Weighted cluster bounds for the Emery model on the Cu₂O₃ ladder

Spin-½ holes move on an infinite one-dimensional lattice with sites A, B, C, D and E in each cell. A and B are copper, and the rest oxygen. Each cell's bonds, with the far end's cell offset in brackets, are of three types:
  α (Cu–O): A–C, B–D, C–A(1), D–B(1), with t = 1
  β (Cu–O): A–E, B–E, with t = 1
  γ (O–O): C–E, D–E, C–E(1), D–E(1), with t = 0.5
Coordination numbers are 3 for A and B, 4 for C and D, and 6 for E.

  H = −Σ_bonds t T_ij + Σ_sites [U d_i + ε n_i],

with T_ij = Σ_σ (c†_iσ c_jσ + h.c.), n_i = n_i↑ + n_i↓ and d_i = n_i↑ n_i↓. Here U = 8, ε = 0 on A and B; U = 3, ε = 4 on C, D and E. There are n = 2/5 holes per site, or 2 per cell, and e is the ground-state energy per site. How well do clusters of 2 to 8 sites, and stars, bound e from below?

Bounds are rounded outwards (lower ones down, upper ones up), and levels are rounded down unless marked “about”. Unless stated otherwise, gaps and percentages come from the printed numbers.

Single bonds. Sharing each site's terms equally among its bonds writes H as a sum of two-site operators h.
  α, 4 per cell (1 = A, 2 = C): h = −T_12 + (8/3) d_1 + 0.75 d_2 + n_2. With N = 0 to 4 holes the lowest levels are 0, 0.5 − 0.5√5 ≥ −0.6181, −0.3208, 77/24 − (1/24)√697 ≥ 2.1083 and 65/12.
  β, 2 per cell (1 = A, 2 = E): h = −T_12 + (8/3) d_1 + 0.5 d_2 + (2/3) n_2. The levels are 0, 1/3 − (1/3)√10 ≥ −0.7208, −0.7114, 4/3 and 4.5.
  γ, 4 per cell (1 = C, 2 = E): h = −0.5 T_12 + 0.75 d_1 + 0.5 d_2 + n_1 + (2/3) n_2. The levels are 0, 5/6 − (1/6)√10 ≥ 0.3062, 0.8769, 3.125 − (1/24)√193 ≥ 2.5461 and 55/12.
The minima add, so e ≥ [4 × (−0.6181) + 2 × (−0.7208) + 4 × (0)]/5 = −0.7828.

Stars. Give each site its own terms, with μ = 1.5, and half of each of its bonds. Its neighbours then enter through a single orbital 2, with hopping ½√(Σt²).
  A and B: Σt² = 3 × 1², so h = −√0.75 T_12 + 8 d_1 − 1.5 n_1, with lowest levels 0, −0.75 − 0.25√21 ≥ −1.8957, −2.3442, 1.75 − 0.25√181 ≥ −1.6135 and 5 for N = 0 to 4.
  C and D: Σt² = 2 × 1² + 2 × 0.5², so h = −√0.625 T_12 + 3 d_1 + 2.5 n_1, with lowest levels 0, 1.25 − 0.25√35 ≥ −0.2291, −0.4467, 5.25 − 0.25√131 ≥ 2.3886 and 8 for N = 0 to 4.
  E: Σt² = 2 × 1² + 4 × 0.5², so h = −√0.75 T_12 + 3 d_1 + 2.5 n_1, with lowest levels 0, 1.25 − 0.25√37 ≥ −0.2707, −0.5263, 5.25 − 0.25√133 ≥ 2.3668 and 8 for N = 0 to 4.
So e ≥ [2 × (−2.3442) + 2 × (−0.4467) − 0.5263 + 1.5 × 2]/5 ≥ −0.6217.

Upper bounds come from trial states. Uncorrelated sites, filled at random so as to minimize just the on-site terms, have energy 0. A Hartree–Fock state in a doubled cell (local spins up to 0.42, hardly any net spin) gives e ≤ −0.3056. Matrix-product states of bond dimension 16, 40 and 100 give e ≤ −0.3126, −0.3149 and −0.3153. A gap is the distance from a lower bound to −0.3153, relative to the energy 0.3153 gained over the uncorrelated sites.

Anderson's clusters. Averaging a ground state over the lattice's symmetries keeps its energy and gives equivalent terms equal means. The equivalent sites are A ~ B and C ~ D. So if a cluster operator h has the same total coefficient, for each type of term, as one cell of H − μ Σ n_i, then 5e − 2μ = ⟨h⟩, which is at least the lowest level λ of h over all sectors of particle number and Sᶻ. Each bound has its own best μ, and a cluster's means refer to a mixture of the lowest states of h with the right density. The table gives the lower bound on e when each total is shared equally, and when the shares are optimized. Sites are named by position, so B1 is site B of cell 1.
row | sites | shape | bonds | largest sector | equal weights | optimized | gap | seconds
(a) | A0 C0 E0 | triangle | 1α 1β 1γ | 9 | −0.5176 | −0.5176 | 64% | <0.1
(b) | C0 A1 C1 E1 | two triangles | 2α 1β 2γ | 36 | −0.4434 | −0.4434 | 41% | <0.1
(c) | A0 B0 C0 D0 E0 | two triangles | 2α 2β 2γ | 100 | −0.4921 | −0.4921 | 56% | <0.1
(d) | A0 C0 E0 A1 E1 | two triangles | 2α 2β 2γ | 100 | −0.4492 | −0.4492 | 42% | <0.1
(e) | C0 D0 A1 B1 C1 E1 | three triangles | 3α 2β 3γ | 400 | −0.4314 | −0.4192 | 33% | 0.3
(f) | A0 C0 E0 A1 C1 E1 | three triangles | 3α 2β 3γ | 400 | −0.4384 | −0.4027 | 28% | 0.4
(g) | C0 D0 A1 B1 C1 D1 E1 | four triangles | 4α 2β 4γ | 1225 | −0.3934 | −0.3934 | 25% | 0.5
(h) | A0 B0 C0 D0 E0 A1 B1 E1 | four triangles, 4-ring | 4α 4β 4γ | 4900 | −0.3482 | −0.3482 | 10% | 2
(i) | C0 D0 E0 A1 B1 C1 D1 E1 | four triangles, 4-ring | 4α 2β 6γ | 4900 | −0.4381 | −0.3754 | 19% | 9
With equal weights (c), (d) and (i) each lose to some smaller cluster.

Number the sites as listed, from 1. Row (e) has bonds α 13 24 35, β 36 46, γ 16 26 56. Its optimized weights, at μ = 1.01, round to
  h = −3.52(T_13 + T_35)/2 − 0.48 T_24 − 1.47 T_36 − 0.53 T_46 − 0.76(T_16 + T_56)/2 − 1.24 T_26 + 13.86 d_3 + 2.14 d_4 + 5.66(d_1 + d_5)/2 + 0.34 d_2 + 3 d_6 + 4.39(n_1 + n_5)/2 + 1.59 n_2 + 2.99 n_6 − 1.47 n_3 − 0.55 n_4.
With 0, 1, 2, … holes the lowest levels are about 0.00, −3.16, −4.116, −4.114, −3.38, −1.64, 0.47, 3.14, 7.37, 12.17, 18.32, 25.53, 38.90. The proved minimum gives e ≥ [−4.1163 + 1.01 × 2]/5 ≥ −0.4193. A separate certificate, not shown, has less rounded coefficients, and its own minimum over all particle numbers gives −0.4192.

Row (f) has bonds α 12 24 45, β 13 46, γ 23 26 56. In its certificate, at μ = 0.99, h is the sum over rows of the coefficient times the average of the operators.
operators | equal share | mean at equal shares (uncertified) | optimized coefficient, rounded
T_ij on α bonds, total −4:
  T_12 | 1/3 | 0.68 | −0.95
  T_24 | 1/3 | 0.67 | −1.96
  T_45 | 1/3 | 0.50 | −1.09
T_ij on β bonds, total −2:
  T_13 | 1/2 | 0.60 | −0.38
  T_46 | 1/2 | 0.69 | −1.62
T_ij on γ bonds, total −2:
  T_23 | 1/3 | 0.32 | −1.7
  T_26 | 1/3 | 0.37 | −0.53
  T_56 | 1/3 | 0.27 | 0.23
d_i on A and B, total 16:
  d_1 | 1/2 | 0.01 | 2.57
  d_4 | 1/2 | 0.02 | 13.43
d_i on C and D, total 6:
  d_2 | 1/2 | 0.01 | 4.93
  d_5 | 1/2 | 0.001 | 1.07
d_i on E, total 3:
  d_3 | 1/2 | 0.002 | 0.7
  d_6 | 1/2 | 0.01 | 2.3
n_i on C and D, total 6.02:
  n_2 | 1/2 | 0.23 | 5.49
  n_5 | 1/2 | 0.09 | 0.53
n_i on E, total 3.01:
  n_3 | 1/2 | 0.13 | 1.38
  n_6 | 1/2 | 0.20 | 1.63
n_i on A and B, total −1.98:
  n_1 | 1/2 | 0.76 | −0.56
  n_4 | 1/2 | 0.75 | −1.42
The levels are about 0.00, −2.93, −3.993, −3.993, −3.57, −2.41, −0.82, 1.05, 3.39, 8.30, 14.43, 25.48, 39.10. The proved minimum gives e ≥ [−3.9935 + 0.99 × 2]/5 = −0.4027. Equal weights let ⟨T_12⟩ exceed ⟨T_45⟩ by 0.18, and the optimum brings both to about 0.57.

Reweighting (f) gains 0.0357, or 29% of its gap at equal weights. By the unrounded bounds of separate runs, reweighting only n_i gives 50% of that gain, only d_i gives 23% and only T_ij gives 21%. Reweighting all but n_i gives 44%, all but d_i gives 77% and all but T_ij gives 62%.

The gap 0.0874 of (f) splits among the terms of H by the difference of their uncertified means:
term | coefficient per site | mean in the bound | in the best trial state | part of the gap
T_ij on α bonds | −0.8 | 0.568 | 0.431 | 0.110
T_ij on β bonds | −0.4 | 0.650 | 0.511 | 0.056
T_ij on γ bonds | −0.4 | 0.303 | 0.153 | 0.060
d_i on A and B | 3.2 | 0.012 | 0.004 | −0.026
d_i on C and D | 1.2 | 0.005 | 0.002 | −0.004
d_i on E | 0.6 | 0.0035 | 0.0038 | 0.0002
n_i on C and D | 1.6 | 0.160 | 0.105 | −0.088
n_i on E | 0.8 | 0.163 | 0.137 | −0.021

Result: −0.3482 ≤ e ≤ −0.3153, a gap of 10%. The lower bound comes from row (h), by a separate certificate that is not shown. The best mean-field energy found, −0.3056, is too high by 0.0097 to 0.0426.